Weighted cluster bounds for the ionic Hubbard model on the body-centred cubic lattice at n = 5/3

Spin-½ electrons move on an infinite three-dimensional lattice with sites A and B in each cell. Each cell's bonds, with the far end's cell offset in brackets, are A–B, B–A(1,0,0), B–A(0,1,0), B–A(0,0,1), B–A(1,1,0), B–A(1,0,1), B–A(0,1,1), B–A(1,1,1). Each site has eight bonds.

  H = −Σ_bonds t T_ij + Σ_sites [U d_i + ε n_i],

with T_ij = Σ_σ (c†_iσ c_jσ + h.c.), n_i = n_i↑ + n_i↓ and d_i = n_i↑ n_i↓. Here t = 1 and U = 6; ε = −2 on A; ε = 2 on B. There are n = 5/3 electrons per site, or 10/3 per cell, and e is the ground-state energy per site. How well do clusters of 2 to 9 sites, and stars, bound e from below?

Bounds are rounded outwards (lower ones down, upper ones up), and levels are rounded down unless marked “about”. Unless stated otherwise, gaps and percentages come from the printed numbers.

Single bonds. Sharing each site's terms equally among its bonds writes H as a sum of two-site operators h.
  8 per cell (1 = A, 2 = B): h = −T_12 + 0.75(d_1 + d_2) − 0.25 n_1 + 0.25 n_2. Its covalent and two ionic singlets form [[0, −√2, −√2], [−√2, 0.25, 0], [−√2, 0, 1.25]]. With N = 0 to 4 electrons the lowest levels are 0, −0.25√17 ≥ −1.0308, −1.7021, 0.75 − 0.25√17 ≥ −0.2808 and 1.5.
A bond holds N = 10/3 on average, and the cheapest mixture has N = 3 and 4, with weights 2/3 and 1/3, so e ≥ 4 × [2/3 × (−0.2808) + 1/3 × (1.5)] = 1.2512.

Stars. Give each site its own terms, with μ = 8.5, and half of each of its bonds. Its neighbours then enter through a single orbital 2, with hopping ½√(Σt²).
  A: Σt² = 8 × 1², so h = −√2 T_12 + 6 d_1 − 10.5 n_1, with lowest levels 0, −5.25 − 0.25√473 ≥ −10.6872, −15.7936, −12.75 − 0.25√113 ≥ −15.4076 and −15 for N = 0 to 4.
  B: Σt² = 8 × 1², so h = −√2 T_12 + 6 d_1 − 6.5 n_1, with lowest levels 0, −3.25 − 0.25√201 ≥ −6.7944, −8.9731, −6.75 − 0.25√33 ≥ −8.1862 and −7 for N = 0 to 4.
So e ≥ [−15.7936 − 8.9731 + 8.5 × 10/3]/2 ≥ 1.7833.

Upper bounds come from trial states. Uncorrelated sites, filled at random so as to minimize just the on-site terms, have energy 10/3. A Hartree–Fock state with no appreciable local spins and about equal densities on equivalent sites gives e ≤ 2.5714. Separate rods holding 9/16 of the bonds, in matrix-product states of bond dimension 50, give e ≤ 2.8099. A gap is the distance from a lower bound to 2.5714, relative to the energy 10/3 − 2.5714 ≈ 0.7619 gained over the uncorrelated sites.

Anderson's clusters. Averaging a ground state over the lattice's symmetries keeps its energy and gives equivalent terms equal means. So if a cluster operator h has the same total coefficient, for each type of term, as one cell of H − μ Σ n_i, then 2e − (10/3)μ = ⟨h⟩, which is at least the lowest level λ of h over all sectors of particle number and Sᶻ. Each bound has its own best μ, and a cluster's means refer to a mixture of the lowest states of h with the right density. The table gives the lower bound on e when each total is shared equally, and when the shares are optimized. Sites are named by position, so B100 is site B of cell (1,0,0).
row | sites | shape | bonds | largest sector | equal weights | optimized | gap | seconds
(a) | A000 B000 A001 | path | 2 | 9 | 1.2512 | 1.2512 | 173% | <0.1
(b) | B000 A001 B001 A011 | 4-ring | 4 | 36 | 1.3544 | 1.3544 | 160% | <0.1
(c) | A000 B000 A001 A010 | star | 3 | 36 | 1.3142 | 1.3142 | 165% | <0.1
(d) | B000 A001 B001 A011 A101 | three 4-rings | 6 | 100 | 1.3779 | 1.3779 | 157% | <0.1
(e) | A000 B000 A001 A010 A011 | star | 4 | 100 | 1.3656 | 1.3656 | 158% | <0.1
(f) | B000 A001 B001 A011 A101 A111 | six 4-rings | 8 | 400 | 1.3851 | 1.3851 | 156% | 0.2
(g) | A000 B000 A001 A010 A100 A111 | star | 5 | 400 | 1.3848 | 1.3848 | 156% | 0.2
(h) | B000 A001 B001 B010 A011 B011 A111 | eight 4-rings | 10 | 1225 | 1.5577 | 1.6056 | 127% | 0.9
(i) | A000 B000 A001 A010 A101 A110 A111 | star | 6 | 1225 | 1.3900 | 1.3900 | 155% | 0.5
(j) | B000 B001 B010 A011 B100 A101 A110 A111 | twelve 4-rings | 13 | 4900 | 1.7619 | 1.7940 | 102% | 8
(k) | A000 B000 A001 A010 A011 A100 A101 A110 | star | 7 | 4900 | 1.4090 | 1.4090 | 153% | 2
(l) | A000 B000 A001 A010 A011 A100 A101 A110 A111 | star | 8 | 15876 | 1.4580 | 1.4580 | 146% | 24
With equal weights (k) and (l) each lose to some smaller cluster. Optimized, (j) with 8 sites beats every equal-weight row.

Number the sites as listed, from 1. Row (h) has bonds 12 15 17 23 35 37 45 47 56 67. In its certificate, at μ = 9.15, h is the sum over rows of the coefficient times the average of the operators.
operators | equal share | mean at equal shares (uncertified) | optimized coefficient, rounded
T_ij, total −8:
  T_12, T_23 | 1/5 | 0.52 | −1.25
  T_15, T_17, T_35, T_37 | 2/5 | 0.65 | −3.6
  T_45, T_47, T_56, T_67 | 2/5 | 0.59 | −3.15
d_i on A, total 6:
  d_2 | 1/3 | 0.84 | 0.53
  d_5, d_7 | 2/3 | 0.70 | 5.47
d_i on B, total 6:
  d_1, d_3 | 1/2 | 0.57 | 3.77
  d_4, d_6 | 1/2 | 0.66 | 2.23
n_i on A, total −11.15:
  n_2 | 1/3 | 1.84 | −1.21
  n_5, n_7 | 2/3 | 1.69 | −9.94
n_i on B, total −7.15:
  n_1, n_3 | 1/2 | 1.55 | −4.72
  n_4, n_6 | 1/2 | 1.64 | −2.43
With 0, 1, 2, … electrons the lowest levels are about 0.00, −6.31, −12.14, −16.09, −18.80, −20.94, −22.98, −24.64, −25.71, −26.61, −27.19, −27.288, −27.290, −26.05, −24.60. The proved minimum gives e ≥ [−27.2896 + 9.15 × 10/3]/2 = 1.6052. A separate certificate, not shown, has less rounded coefficients, and its own minimum over all particle numbers gives 1.6056. Equal weights let ⟨n_2⟩ exceed ⟨n_5⟩ by 0.15, and the optimum brings both to about 1.73.

Reweighting (h) gains 0.0479, or 4.7% of its gap at equal weights. By the unrounded bounds of separate runs, reweighting only n_i gives 86% of that gain, only d_i gives 78% and only T_ij gives 30%. Reweighting all but n_i gives 81%, all but d_i gives 92% and all but T_ij gives 91%.

The gap 0.9658 of (h) splits among the terms of H by the difference of their uncertified means:
term | coefficient per site | mean in the bound | in the best trial state | part of the gap
T_ij | −4 | 0.58963 | 0.34247 | 0.989
d_i on A | 3 | 0.74204 | 0.80157 | 0.179
d_i on B | 3 | 0.62230 | 0.59481 | −0.082
n_i on A | −1 | 1.73111 | 1.79061 | −0.060
n_i on B | 1 | 1.60222 | 1.54272 | −0.060

Result: 1.7940 ≤ e ≤ 2.5714, a gap of 102%. The lower bound comes from row (j), by a separate certificate that is not shown.